The saturation field of the Kondo lattice model on the square lattice

Spin-½ electrons move on an infinite two-dimensional lattice. Each site i also has a localized spin ½, labelled i′. The bond vectors, in the lattice basis, are (1,0), (0,1). Each site has four bonds.

  H = −Σ_bonds t T_ij + Σ_sites J_K S_i·S_i′,

with T_ij = Σ_σ (c†_iσ c_jσ + h.c.) and S_i the spin at i. Here t = 1 and J_K = 3. There is n = 1 electron per site. A field adds −ω times the total Sᶻ. What is the least ω = ω_c at which the state with all spins up is a ground state?

Bounds are rounded outwards (lower ones down, upper ones up), and Lanczos's values of Δ up. Percentages come from the printed bounds.

A lower bound on ω_c. The polarized state cannot hop, and is an eigenstate of H with energy 0.75 per site. If one flipped spin changes H by Δ, a dilute gas of them wins for ω < −Δ. Apply 4 S⁻_i − S⁻_i′, summed over the cells R with phase exp(ik·R) at k = (π, π). Lanczos's recursion from this state has the diagonal elements −75/34, ≈−0.83364, ≈−2.1346, ≈−0.89402, ≈−2.0794 and squared couplings 19433/1156, ≈18.883, ≈16.078, ≈16.267. Numbers marked ≈ are rounded from exact fractions, which the later steps use. Two vectors give Δ ≤ −5.6768, and further ones −7.5126, −8.3065 and −8.7067.
A larger basis has every configuration, up to translation, that H reaches in a few steps from a flip within one site. With 146 of them, the lowest Δ is about −3.000 at k = (0, 0), −4.428 at (0, π/2), −5.520 at (0, π), −5.398 at (π/3, π/3), −8.228 at (2π/3, 2π/3), −8.133 at (π, π/2) and −9.266 at (π, π). At k = (π, π) the proved bounds are:
steps | configurations | ω_c is at least
1 | 6 | 5.7720
2 | 14 | 7.5856
3 | 26 | 8.3712
4 | 42 | 8.7620
6 | 86 | 9.1166
9 | 182 | 9.3103
12 | 314 | 9.3873
The flip can also fall apart. A hole at k = (π, π) changes H by at most −4.7500, and a distant down electron at k = (0, 0) by at most −4.7500, so ω_c ≥ 9.5, which is better.

An upper bound. Spread the terms of one cell of H − ωSᶻ over equivalent places in a cluster operator h. The whole is then a positive sum of symmetric copies of h, so if all spins up is lowest in each, it is an exact ground state. The table has the least ω for which this was proved, with each type of term's total shared equally and with the shares optimized. Sites are named by position, so 10 is the site at (1,0).
row | sites | bonds | equal weights | optimized | excess over 9.5 | seconds
(a) | 00 01 | 1 | 9.640 | 9.640 | 1.5% | <0.1
(b) | 00 01 10 | 2 | 10.085 | 9.595 | 1.0% | 0.2
(c) | 00 01 10 11 | 4 | 9.572 | 9.572 | 0.76% | 0.6
(d) | 00 01 02 11 | 3 | 10.820 | 9.572 | 0.76% | 0.6

Row (a), with sites numbered from 1 as listed, has bonds 12. At ω = 9.64, take
  h = −2 T_12 + 3(S_1·S_1′ + S_2·S_2′)/2 − 9.64(Sᶻ_1 + Sᶻ_2)/2 − 9.64(Sᶻ_1′ + Sᶻ_2′)/2.
All spins up has −8.89. With Sᶻ lower by ½, 1, 3/2, … the lowest levels exceed that by about 0.04, 0.0003, 3.64, 4.58, 8.46, 9.64, 14.50, 19.28. So ω_c ≤ 9.64.

Row (b) has bonds 12 13. At ω = 9.6, take
  h = −2(T_12 + T_13)/2 + 1.654 S_1·S_1′ + 1.346(S_2·S_2′ + S_3·S_3′)/2 − 4.901 Sᶻ_1 − 4.699(Sᶻ_2 + Sᶻ_3)/2 − 5.273 Sᶻ_1′ − 4.327(Sᶻ_2′ + Sᶻ_3′)/2.
All spins up has −8.85. The levels exceed that by about 0.02, 0.002, 0.97, 1.70, 3.12, 3.93, 5.42, 6.78, 9.80, 11.53, 15.49, 19.20. So ω_c ≤ 9.6. The table's 9.595 has a separate certificate, not shown, with less rounded coefficients.

Result: 9.5 ≤ ω_c ≤ 9.572. So no larger complex can lie more than 0.072 per flip below the best of the trial states. The upper bound comes from row (c), by a separate certificate that is not shown.